A sum of squares for the transverse-field Ising model on an infinite sawtooth chain

Each site has a spin ½ with Pauli matrices X, Y, Z, and a string is a product of these. H is the sum of h over all shifts of the site numbers by multiples of 2. Enclose the ground-state energy per cell, e₀, for
  (a) h = −Z₁Z₂ − Z₁Z₃ − Z₂Z₃ − 5X₁ − 5X₂
  (b) h = −2Z₁Z₂ − Z₁Z₃ − 2Z₂Z₃ − X₁ − 2X₂
  (c) h = −Z₁Z₂ − 3Z₁Z₃ − 3Z₂Z₃ − 2X₁ − 3X₂

Bounds are rounded outwards (lower ones down, upper ones up). Unless stated otherwise, percentages come from the rounded numbers as printed.

(a) Giving each term its own lowest eigenvalue, e₀ ≥ −13. The aim is to write the energy as a constant plus squares A†A, whose means cannot be negative. H is unchanged by shifts. Average the ground state over them, and write ≃ between operators that then have equal means. In A†A, two strings with real coefficients leave a cross term only if they commute, and a relative factor i reverses that. Take
  A₁ = 8 − Z₁Z₃ − Z₃Z₅ − 8X₃
    A₁² = 130 − 16Z₁Z₃ − 16Z₃Z₅ − 128X₃ + 2Z₁Z₅ ≃ 130 − 32Z₁Z₃ − 128X₁ + 2Z₁Z₅
  A₂ = 3 − 2X₁ − Z₁Z₅
    A₂² = 14 − 12X₁ − 6Z₁Z₅
  A₃ = 5 − Z₁Z₂ − Z₂Z₃ − 5X₂
    A₃² = 52 − 10Z₁Z₂ − 10Z₂Z₃ − 50X₂ + 2Z₁Z₃
Let W = 3A₁² + A₂² + 8A₃², and compare it with the energy term by term:
operator | coefficient in W | in 80h
Z₁Z₂ | 8·(−10) = −80 | −80
Z₁Z₃ | 3·(−32) + 8·2 = −80 | −80
Z₂Z₃ | 8·(−10) = −80 | −80
X₁ | 3·(−128) − 12 = −396 | −400
X₂ | 8·(−50) = −400 | −400
Z₁Z₅ | 3·2 − 6 = 0 | 0
1 | 3·130 + 14 + 8·52 = 820 | 0
So 80h ≃ W − 820 − 4X₁. As ⟨W⟩ ≥ 0 and no string's mean exceeds 1 in size, e₀ ≥ (−820 − 4)/80 = −103/10 = −10.3.

For an upper bound, take the state (unnormalized, with Z = 1 on ↑), repeated every two sites:
  7|↑↑⟩ + 6|↑↓⟩ + 6|↓↑⟩ + 7|↓↓⟩ on sites 2 and 3, with ⟨X₂⟩ = ⟨X₃⟩ = 84/85, ⟨Z₂⟩ = ⟨Z₃⟩ = 0, ⟨Z₂Z₃⟩ = 13/85
A term's mean is the product of its parts' means in the blocks. This gives ⟨h⟩ = −13/85 − 5·(84/85) − 5·(84/85) = −853/85 ≤ −10.0352.

Hence −10.3 ≤ e₀ ≤ −10.0352, a gap of 2.6% of the trial energy's depth below the spectrum's mean (at 0). A ring of 12 sites gives −10.167 (uncertified). Of the unrounded lower bound's slack in that ring, in shares rounded to add up, the squares in turn hold 40%, 20%, 39%, and the leftover terms 1%.

(b) Term by term, e₀ ≥ −8. Average as before. Take
  A₁ = 2X₃ + 2iZ₁Y₃ + iZ₃Y₅
    A₁†A₁ = 9 − 8Z₁Z₃ + 4Y₃Y₅ ≃ 9 − 8Z₁Z₃ + 4Y₁Y₃
  A₂ = 3 − 3Z₁Z₃ − X₃ + iY₁Z₃
    A₂†A₂ = 20 − 18Z₁Z₃ − 6X₃ − 6X₁ − 2Y₁Y₃ ≃ 20 − 18Z₁Z₃ − 12X₁ − 2Y₁Y₃
  A₃ = 9 − 4Z₁Z₂ − 4Z₂Z₃ − 4X₂
    A₃² = 129 − 72Z₁Z₂ − 72Z₂Z₃ − 72X₂ + 32Z₁Z₃
Let W = 3A₁†A₁ + 6A₂†A₂ + 2A₃²:
operator | in W | in 72h
Z₁Z₂ | 2·(−72) = −144 | −144
Z₁Z₃ | 3·(−8) + 6·(−18) + 2·32 = −68 | −72
Z₂Z₃ | 2·(−72) = −144 | −144
X₁ | 6·(−12) = −72 | −72
X₂ | 2·(−72) = −144 | −144
Y₁Y₃ | 3·4 + 6·(−2) = 0 | 0
1 | 3·9 + 6·20 + 2·129 = 405 | 0
So 72h ≃ W − 405 − 4Z₁Z₃. Thus e₀ ≥ (−405 − 4)/72 = −409/72 ≥ −5.6806.

For an upper bound, take these blocks side by side, repeated every two sites:
  7|↑⟩ + |↓⟩ on site 1, with ⟨X₁⟩ = 7/25, ⟨Z₁⟩ = 24/25
  4|↑⟩ + |↓⟩ on site 2, with ⟨X₂⟩ = 8/17, ⟨Z₂⟩ = 15/17
This gives ⟨h⟩ = −2·(24/25)·(15/17) − (24/25)·(24/25) − 2·(15/17)·(24/25) − 7/25 − 2·(8/17) ≤ −5.5310.

Hence −5.6806 ≤ e₀ ≤ −5.5310, a gap of 2.7% of the trial energy's depth below the spectrum's mean (at 0). A ring of 12 sites gives −5.566. The squares hold 46%, 30%, 22%, and the leftover terms 2%.

(c) Term by term, e₀ ≥ −12. Average as before. Take
  A₁ = 9 − 2Z₁Z₂ − 3Z₁Z₃ − 3Z₂Z₃ − 3X₂ − 2X₃
    A₁² = 116 − 18Z₁Z₂ − 42Z₁Z₃ − 42Z₂Z₃ − 54X₂ − 36X₃ + 8Z₁Z₂X₃ + 18Z₁X₂Z₃ + 12X₂X₃ ≃ 116 − 18Z₁Z₂ − 42Z₁Z₃ − 42Z₂Z₃ − 54X₂ − 36X₁ + 8Z₁Z₂X₃ + 18Z₁X₂Z₃ + 12X₂X₃
  A₂ = 2Z₁Z₂ − 3Z₁Z₃ + 3X₂ − 2X₃
    A₂² = 26 − 12Z₂Z₃ − 8Z₁Z₂X₃ − 18Z₁X₂Z₃ − 12X₂X₃
Let W = A₁² + A₂²:
operator | in W | in 18h
Z₁Z₂ | −18 | −18
Z₁Z₃ | −42 | −54
Z₂Z₃ | −42 − 12 = −54 | −54
X₁ | −36 | −36
X₂ | −54 | −54
Z₁Z₂X₃ | 8 − 8 = 0 | 0
Z₁X₂Z₃ | 18 − 18 = 0 | 0
X₂X₃ | 12 − 12 = 0 | 0
1 | 116 + 26 = 142 | 0
So 18h ≃ W − 142 − 12Z₁Z₃. Thus e₀ ≥ (−142 − 12)/18 = −77/9 ≥ −8.5556.

For an upper bound, take these blocks side by side, repeated every two sites:
  |↑⟩ + 7|↓⟩ on site 1, with ⟨X₁⟩ = 7/25, ⟨Z₁⟩ = −24/25
  |↑⟩ + 3|↓⟩ on site 2, with ⟨X₂⟩ = 3/5, ⟨Z₂⟩ = −4/5
This gives ⟨h⟩ = −(−24/25)·(−4/5) − 3·(−24/25)·(−24/25) − 3·(−4/5)·(−24/25) − 2·(7/25) − 3·(3/5) = −8.1968.

Hence −8.5556 ≤ e₀ ≤ −8.1968, a gap of 4.4% of the trial energy's depth below the spectrum's mean (at 0). A ring of 12 sites gives −8.228. The squares hold 36%, 53%, and the leftover terms 11%.